Relaxation rate of a kinetically constrained three-state chain

In equilibrium the sites of an infinite chain independently hold 0, 1 or 2, with probabilities 1/2, 1/4 and 1/4. Site i is redrawn at rate 1 in the surroundings 0·2, 1·1, 1·2, 2·1, 2·2 and at rate 2 in the surroundings 0·1 (the dot is site i), and is frozen otherwise. Bound the generator's gap Δ.

All bounds are rounded outwards (lower ones down, upper ones up). The percentage width comes from the printed bounds, as does the percentage after “at least”, which is rounded down.

Minus the generator is H = Σhᵢ, where hᵢ = g(1 − average over site i), and the rate g depends on the context, which is written with a dot for that site. A site with 1 on its right is always mobile, so that string can spread to free any site, and only constants are invariant.

On 2 free sites (in parentheses) between fixed ones, the slowest blocks of H are
1(00,01,02,10,11,12,20,21,22)1 (and 1 more with this spectrum): [[4,−2,−2,0,0,0,0,0,0], [−4,8,−2,0,−1,0,0,−1,0], [−4,−2,8,0,0,−1,0,0,−1], [0,0,0,2,−1,−1,0,0,0], [0,−2,0,−2,6,−1,0,−1,0], [0,0,−2,−2,−1,6,0,0,−1], [0,0,0,0,0,0,2,−1,−1], [0,−2,0,0,−1,0,−2,6,−1], [0,0,−2,0,0,−1,−2,−1,6]]/4, characteristic polynomial x(x − 2)(2x² − 4x + 1)(2x² − 8x + 7)(4x³ − 16x² + 17x − 4), eigenvalues 0, (2 − √2)/2, 0.329, 1.26, (4 − √2)/2, …
1(00,01,02,10,11,12,20,21,22)2 (and 1 more with this spectrum): [[2,−1,−1,0,0,0,0,0,0], [−2,5,−1,0,−1,0,0,−1,0], [−2,−1,5,0,0,−1,0,0,−1], [0,0,0,2,−1,−1,0,0,0], [0,−2,0,−2,6,−1,0,−1,0], [0,0,−2,−2,−1,6,0,0,−1], [0,0,0,0,0,0,2,−1,−1], [0,−2,0,0,−1,0,−2,6,−1], [0,0,−2,0,0,−1,−2,−1,6]]/4, characteristic polynomial x(x − 1)²(x − 2)²(2x² − 4x + 1)², eigenvalues 0, (2 − √2)/2 (×2), 1 (×2), (2 + √2)/2 (×2), 2 (×2)

Upper bounds. A test function Σₓe^(ikx)uₓ gives Δ ≤ f/S, its Dirichlet form over its variance, per site. Below, [w] is 1 where the string w occurs and 0 elsewhere. For u = [000] at k = 0, f sums probability × rate × |change|² over one direction of each move that contributes: 00(1→0)1 1/64 × 1 × 1; 00(1→0)2 1/64 × 1/2 × 1; 00(2→0)1 1/64 × 1 × 1; 00(2→0)2 1/64 × 1/2 × 1. S is the Fourier sum of the covariances at all distances. The best few distinct bounds from each length of string, with k the best multiple of π/2 or π/3 for each u:
u | mean | covariance at distance 0, 1, … | k | S | f | Δ ≤
[0] | 1/2 | 1/4 | 0 | 1/4 | 5/32 | 5/8
[00] | 1/4 | 3/16, 1/16 | 0 | 5/16 | 3/32 | 3/10
[10] | 1/8 | 7/64, −1/64 | π | 9/64 | 1/32 | 2/9
[000] | 1/8 | 7/64, 3/64, 1/64 | 0 | 15/64 | 3/64 | 1/5
[100] | 1/16 | 15/256, −1/256, −1/256 | π/2 | 17/256 | 3/128 | 6/17
Optimizing u on 1, 2, 3, 4, 5 sites (2, 6, 18, 54, 162 parameters, 0.2 s) gives Δ ≤ 5/8, 0.194, 0.137, 0.104, 0.0872 at k = 0, π, π, π, π.

Lower bounds. Let εₘ be the least nonzero level of m consecutive terms with the worst fixed boundary. Terms more than 1 apart commute, so their products are ≥ 0, and ‖h‖ ≤ 2. Squaring the block and adding its translates, as Knabe did, then gives Δ ≥ (mεₘ − 2)/(m − 1), which no length below makes positive. More flexibly, a semidefinite program makes Σᵢⱼhᵢhⱼ/(m − |i − j|) − γΣhᵢ/m + Y⊗1 − 1⊗Y ≥ 0 on the block, where Y acts on the excited states of m − 1 terms, within each class of strings that they connect. Over all translates Y cancels and only distant products are missing, so H² ≥ γH and Δ ≥ γ.
m | largest matrix | εₘ ≥ | that boundary | unknowns in Y | γ | seconds
2 | 9 | 0.2928 | 1…1 | 18 | fails (≈ −0.51) | 0.03
3 | 27 | 0.1453 | 1…2 | 234 | fails (≈ −0.049) | 0.1
4 | 81 | 0.1104 | 1…2 | 2340 | 0.0115 | 7
5 | 243 | 0.0906 | 1…2 | – | not run | 0.1

What mattered at m = 4. Each version of that inequality is limited by a worst block state (uncertified), whose products at distance 0, 1, … add up to about the best γ, in units of its energy. With Y = 0 it has 14, 38, 35, 13% of its energy on successive terms, whereas Y forces equal shares.
version | % of its energy in the leading contexts | products by distance | γ
Y = 0 | 0·1: 44, 0·2: 33, 1·1: 7, 2·1: 7, the rest: 9 | 1.443, −1.822, 0.151, 0.005 | none
no products beyond distance 1 | 0·1: 33, 0·2: 32, 1·1: 9, 1·2: 9, the rest: 17 | 1.327, −1.589 | none
full | 0·2: 44, 0·1: 40, 1·1: 5, 1·2: 4, the rest: 7 | 1.3993, −1.5375, 0.1385, 0.0112 | 0.0115

So 0.0115 ≤ Δ ≤ 0.0872, a width of 87% of the upper bound. The level ε₅ exceeds Δ by at least 3.8%.